Adsorbed layer on the honeycomb lattice, with V₁, V₃ and V₄

The infinite honeycomb lattice consists of the integer points (x, y) with x − y not divisible by 3, with metric R² = x² + xy + y². Each site has an occupation n = 0 or 1, and H = Σ V nᵢnⱼ, counting each pair once, with couplings labelled by symmetry class. The particles model adatoms on the threefold hollows of a close-packed layer, ignoring any lower symmetry of the substrate.

class | R² | example | pairs per site
1 | 1 | (1,0) to (0,1) | 3/2
3 | 4 | (−1,0) to (1,0) | 3/2
4 | 7 | (−2,0) to (0,1) | 3

Bound the least energy per site E₀ at each coverage θ from 0 to 1/3, for (V₁, V₃, V₄) = (5, 2, −1).

With spatial averages θ = ⟨n⟩ and P = ⟨nᵢnⱼ⟩, the energy per site is E = (3/2)V₁P₁ + (3/2)V₃P₃ + 3V₄P₄. An inequality that holds in every state of a small cluster can be averaged over all the cluster's symmetry images. That makes it a linear constraint on these moments in any configuration, periodic or not. Below, a, b, c, … are the values on a cluster's sites, in order, and brackets give the classes of their pairs. Coexisting domains of two structures attain the chord between their points (θ, E). Kanamori's method proves a chord to be E₀ by writing E minus the chord as a sum of nonnegative terms.

For (5, 2, −1), E = (15/2)P₁ + 3P₃ − 3P₄. A search of periodic cells suggests these structures, with moments (θ, P₁, P₃, P₄):
I: the empty lattice; (0, 0, 0, 0); E = 0
II: particles only where 2x + 7y ≡ 1, 2, 10, 13, 26, 29 mod 36 (24-site cell); (1/4, 0, 0, 1/8); E = −3/8
III: particles only where 13x − y ≡ 1, 4, 8, 16, 20, 26, 31, 37, 41, 49, 53, 56 mod 60 (40-site cell); (3/10, 0, 0, 1/8); E = −3/8
IV: particles only where 7x − y ≡ 1, 4, 10, 14, 19, 23, 29, 32, 34, 38, 44, 49, 55, 59 mod 60 (40-site cell); (7/20, 0, 1/30, 3/20); E = −7/20

On the 4-site cluster a (1,0), b (2,0), c (3,1), d (0,2) [ab in class 1; ad, bc in a further class 2, with R² = 3; bd in 3; ac, cd in 4], the integer N = a+b−c+d has ⟨N⟩ = 2θ and ⟨N²⟩ = 4θ + 2P₁ + 2P₃ − 4P₄, so N(N−1) ≥ 0 gives L₁ = θ + P₁ + P₃ − 2P₄ ≥ 0.
Chord I–II is exact, as E + (3/2)θ = (3/2)L₁ + 6P₁ + (3/2)P₃ ≥ 0.
On the 13-site cluster a (0,−2), b (2,−2), c (0,−1), d (1,−1), e (3,−1), f (−1,0), g (1,0), k (2,0), l (−1,1), m (0,1), o (2,1), p (−2,2), r (0,2), add these lines, whose means follow the arrows:
  3(a + p) + 2(b + r) − (d + e + m + o) − 2(c + f + l) → 0
  4(cf + fl) + 2(cd + dg + gm + lm) + ek + ko → 18P₁
  4fg + 2(cm + dl) + ab + bk + de + kr + mo + pr → 14P₃
  −2(ag + al + bf + bm + cp + dr + fr + gp) → −16P₄
  3(df + fm) + 2(cg + cl + gl) − (ad + bc + lr + mp) − 2(af + bg + fp + gr) → 0, in class 2
  bo + ce + er + lo − (am + bl + cr + dp) → 0, in a further class 5, with R² = 9
  co + el − (ak + kp) → 0, in a further class 6, with R² = 12
  ef + fo − (ae + op) → 0, in a further class 7, with R² = 13
Over 2¹³ states the least sum is −2, so L₂ = 1 + 9P₁ + 7P₃ − 8P₄ ≥ 0.
Chord II–III is exact, as E + 3/8 = (3/8)L₂ + (33/8)P₁ + (3/8)P₃ ≥ 0.
On a cluster of 13 sites, optimized weights (not listed), checked on all 2¹³ states, give L₃ = 11 − 11θ + 96P₁ + 60P₃ − 60P₄ ≥ 0.
Chord III–IV is not proved: E − ((1/2)θ − 47/88) = (3/88)L₂ + (1/22)L₃ + (249/88)P₁ + (3/88)P₃ ≥ 0 falls 1/110 short, at moments (7/22, 0, 0, 1/8) for which no structure was found.

So at chemical potential μ the ground state has θ = 1/4 for −3/2 < μ < 0. This leaves out the structures next to an unproved chord. A linear program at fixed θ also bounds E₀, starting from the range that the one-site moment leaves each term alone (Fréchet's inequalities). The table gives its bound at the θ of II and III as larger clusters are admitted, and the worst gap there, relative to the 21/20 by which III beats a random arrangement with the same θ, which has E = 27/40.

θ | 1/4 | 3/10 | gap
each term alone (Fréchet) | −3/4 | −9/10 | 50%
plus L on ≤ 4 sites | −3/8 | −9/20 | 7.1%
plus L on ≤ 13 sites | −3/8 | −3/8 | 0

The searches whose results were kept took 3 s.